Two protons and three neutrons in the 0f7/2 shell with pairing and a quadrupole force: bounds on the lowest I = 1/2, T = 1/2 level

Two protons and three neutrons occupy one j = 7/2 orbit, a finite basis of 16 states, as in the simplest model of ⁴⁵Ti on a ⁴⁰Ca core. In MeV,
H = −3 n₀ − 0.81 n₁ − 0.47 n₂ − 0.05 n₃ + 0.33 n₄ + 0.52 n₅ + 0.33 n₆ − 0.47 n₇,
where n_J counts the pairs of angular momentum J = 0, …, 7 (isospin 1 for even J, 0 for odd). The pair energies are those of a quadrupole–quadrupole attraction, rounded, with a further 2 MeV of attraction for J = 0. Bound E, the lowest of the three levels with total spin I = 1/2 and isospin T = 1/2.

Bounds are rounded outwards (lower ones down, upper ones up), and the certificate's collected terms down. Gaps and percentages come from the printed numbers.

⟨H⟩ depends only on the mean n_J ≥ 0, so minimizing it under any conditions that every state obeys bounds E from below. There are 5·4/2 = 10 pairs, so E ≥ 10·(−3) = −30. Written as a sum over pairs, T² fixes Y = n₀ + n₂ + n₄ + n₆ at T(T + 1)/2 + 3·5·3/8 = 6. Likewise I² fixes X = 2 n₁ + 6 n₂ + 12 n₃ + 20 n₄ + 30 n₅ + 42 n₆ + 56 n₇ at I(I + 1) + 5·3·j(j + 1) = 3/4 + 945/4 = 237. These sum rules give −18.85, at n₀ = 239/42, n₆ = 13/42 and n₇ = 4.

The square of the rank-k multipole operator (k = 2, …, 7) can't be negative. Recoupled into pairs, it is G_k = 5 + 2 Σ R_k(J) n_J ≥ 0, with R_k(J) = −8(−1)^J{7/2 7/2 J; 7/2 7/2 k} (a 6j symbol). The isovector one (k ≥ 1) is G′_k = 15 + 2 (Σ_(J even) − 3 Σ_(J odd)) R_k(J) n_J ≥ 0. The SO(5) quasi-spin Casimir gives n₀ = [(5 − v)(17 − v)/4 + t(t + 1) − 3/4]/8 at seniority v and reduced isospin t. State counting allows (v, t) = (3, 1/2) and (5, 1/2), with n₀ = 7/8 and 0, so n₀ ≤ 7/8.

Of these 14 inequalities the minimum violates six. Each step imposes the violated one that raises the bound most. Only the closest runners-up are named, and bounds come from the unrounded minima.
1. Imposing n₀ ≤ 7/8 gives E ≥ −7.03, at n₀ = 7/8, n₁ ≈ 0.329, n₂ = 41/8 and n₇ ≈ 3.67. In its place, G₇ (which was −6.4) would give −12.75, G₃ (which was −5.0) would give −13.75 and G₅ (which was −6.3) would give −14.18.
2. G′₁ = 15 − (126 n₀ − 354 n₁ + 102 n₂ − 234 n₃ + 46 n₄ − 18 n₅ − 42 n₆ + 294 n₇)/63 is −10.3 there. Imposing G′₁ ≥ 0 gives E ≥ −6.38, at n₀ = 7/8, n₁ ≈ 1.082, n₂ ≈ 3.995, n₆ ≈ 1.130 and n₇ ≈ 2.918. In its place, G₇ (which was −1.0) would give −6.73.
Now all 14 hold. For a certificate, subtract the conditions with rounded multipliers, collect terms, and give all 10 pairs the lowest coefficient:
H ≥ H − 2.397 (7/8 − n₀) − 0.06271 G′₁ − 0.7209 (Y − 6) − 0.01824 (X − 237)
≥ 5.6102 − 1.1985 n₀ − 1.1989 n₁ − 1.1989 n₂ − 0.5019 n₃ − 0.7100 n₄ − 0.0452 n₅ − 1.1988 n₆ − 1.1988 n₇
≥ 5.6102 − 10·1.1989 ≥ −6.38.
Leaving out one group at a time, the linear program falls to −9.72 without seniority and to −6.73 without the G′_k, and can spare the even-rank G_k or the odd-rank G_k.

Trial states in this sector bound E from above. One of greatest G₂, with n_J ≈ 0.41, 0.57, 1.73, 1.22, 3.04, 0.32, 0.82, 1.89, gives E ≤ −2.00. The best I = 1/2, T = 1/2 vector in 133 determinants (90 ms), with n_J ≈ 0.73, 0.50, 1.14, 1.56, 2.83, 0.38, 1.30, 1.57, gives E ≤ −2.37. The best vector's excess of 4.01 MeV over −6.38 comes from the certificate's terms (multiplier times value in the unrounded state), led by 0.4889·2.83 for n₄ (34.5%), 0.697·1.56 for n₃ (27.1%), 0.06271·11.9 for G′₁ (18.6%), 1.1537·0.379 for n₅ (10.9%) and 2.397·0.149 for (7/8 − n₀) (8.9%).

For O of the form a†a†a† (T1) or a†a†a (T2), the three-body terms of O†O + OO† ≥ 0 cancel, which leaves 37 matrix conditions on the n_J, of size ≤ 8. Step 2 violates nine, above all T2 at rank 9/2 and isospin 1/2. That one implies −9 n₀ + 107 n₁ − 24 n₂ + 178 n₃ + 7 n₄ + 73 n₅ + 35 n₆ − 48 n₇ ≥ 0, where step 2 has −88, and this cut alone gives −6.07. With all 37, a minimum (uncertified) has n_J ≈ 0.88, 0.97, 3.57, 0.41, 0.14, 0.00, 1.41, 2.62.
conditions | E ≥ | gap | time
sum rules | −18.85 | 710% | <1 ms
linear program | −6.38 | 173% | 1 ms
+ T1 | −6.38 | 173% | 20 ms
+ T2 | −5.84 | 150% | 60 ms
Gaps to the upper bound are shares of the 2.32 MeV of binding below −0.05, the mean energy of all T = 1/2 states. So −5.84 ≤ E ≤ −2.37 MeV, with the lower bound from the T2 row, whose own certificate isn't printed.

For 5 nucleons and I = 1/2, each isospin has its own value of Y, and so its own two lower bounds and upper bound:
T | levels | linear program | + T1, T2 | E ≤
1/2 | 3 | −6.38 | −5.84 | −2.37
3/2 | 2 | −4.40 | −3.60 | −1.17
The best trial state has T = 1/2, but these figures don't exclude T = 3/2 as the lowest.